Effective mass along ∇x from the ground state's density, in a rectangular lattice with plane group p2mg

In the infinite continuum, H = −∇² + (∇²√ρ)/√ρ has ground state √ρ, where

ρ = 1 − 0.7 C₁ + 0.35 C₂
C₁ = sin x sin y
C₂ = cos 2x cos y

The coordinates are the phases of the reciprocal basis vectors, in which ∇² = ∂x² + 1.5∂y². For small k along ∇x the lowest band is φ|k|². Bound φ = m/m*, which is also a mean-field condensate's superfluid fraction at this density.

Bounds are rounded outwards (lower ones down, upper ones up). Percentages come from the printed numbers.

For periodic u, the state √ρ exp(iκ(x + u)) has energy κ²J, where J = ⟨ρ|∇(x + u)|²⟩ is a mean over the cell. The best u is exact to order κ², so φ = min J. Subdividing the cell proves 0.21 ≤ ρ ≤ 1.79, so φ ≥ 0.21. By Cauchy–Schwarz, any conserved current also gives a lower bound. A uniform one gives φ ≥ 1/⟨1/ρ⟩ ≥ 0.80, and straight streamlines (Leggett) the mean of each line's harmonic mean, φ ≥ 0.81. At fixed x, ρ averages to 1, so no u(x) improves on φ ≤ 1.

Any u has a residual r = ∇·ρ∇(x + u), and correcting it would lower J by exactly ⟨r (−∇·ρ∇)⁻¹ r⟩. Replacing ρ there by its extremes puts the minimum between J − R/0.21 and J − R/1.79, where R = ⟨r (−∇²)⁻¹ r⟩. These eight waves are needed, with −∇²f = tf:

wave | t | mean square
f₁ = cos x sin y | 2.5 | 1/4
f₂ = sin 2x cos y | 5.5 | 1/4
f₃ = sin 2x | 4 | 1/2
f₄ = cos x sin 2y | 7 | 1/4
f₅ = sin 2x cos 2y | 10 | 1/4
f₆ = cos 3x sin 2y | 15 | 1/4
f₇ = sin 4x | 16 | 1/2
f₈ = sin 4x cos 2y | 22 | 1/4

∇x·∇C₁ = f₁ and ∇x·∇C₂ = −2 f₂. So u = 0 has r = −0.7 f₁ − 0.7 f₂ and R = 0.7²×(1/4)/2.5 + 0.7²×(1/4)/5.5 ≈ 0.07127, giving 0.660 ≤ φ ≤ 0.961, which gains nothing from below. Next vary u in f₁ and f₂.

−∇·(C₁∇f₁) = (1/2) f₃ − (5/4) f₅
−∇·(C₂∇f₁) = (1/2) f₄ + (3/2) f₆
−∇·(C₁∇f₂) = (5/4) f₄ − (9/4) f₆
−∇·(C₂∇f₂) = 2 f₇ + (11/4) f₈

With coefficients c₁ and c₂, J = 1 + 0.35 c₁ + 0.35 c₂ + 0.625 c₁² + 1.375 c₂². Near its minimum, u = −0.28 f₁ − 0.13 f₂ has J ≈ 0.9287 and
r = 0.015 f₂ − 0.098 f₃ − 0.06475 f₄ + 0.245 f₅ + 0.35175 f₆ + 0.091 f₇ + 0.125125 f₈.
Then R ≈ 0.00536 (its largest parts being 38% from f₆, 28% from f₅ and 22% from f₃), so 0.903 ≤ φ ≤ 0.926. The best u has the symmetry of ∇x·∇ρ, and all such waves up to a cutoff give:

symmetrized waves in u | J ≤ | φ ≥ | φ ≤ | width/(1 − φ) | time
3 with t ≤ 5.5 | 0.928 | 0.907 | 0.926 | 24% | 1 ms
7 with t ≤ 14.5 | 0.926 | 0.912 | 0.924 | 15% | 0.7 ms
16 with t ≤ 28 | 0.9224 | 0.9211 | 0.9223 | 1.5% | 0.7 ms
37 with t ≤ 62.5 | 0.921996 | 0.921970 | 0.921993 | 0.029% | 1 ms
82 with t ≤ 135 | 0.92198807 | 0.92198778 | 0.92198803 | 0.00032% | 1 ms

So 1.08461277 ≤ m*/m ≤ 1.08461308. Second order in ρ − 1 gives 1 − 0.07127, which is provably too high, by about 8.6% of 1 − φ. Along ∇y, φ lies in [0.9077, 0.9078], so that direction is heavier.

Changing the modulation gives:

ρ | second order | certified φ
1 − 0.35 C₁ + 0.175 C₂ | 0.9822 | [0.9818, 0.9819]
1 + 0.35 C₂ | 0.9777 | [0.9772, 0.9773]
1 − 0.7 C₁ | 0.9510 | [0.9477, 0.9478]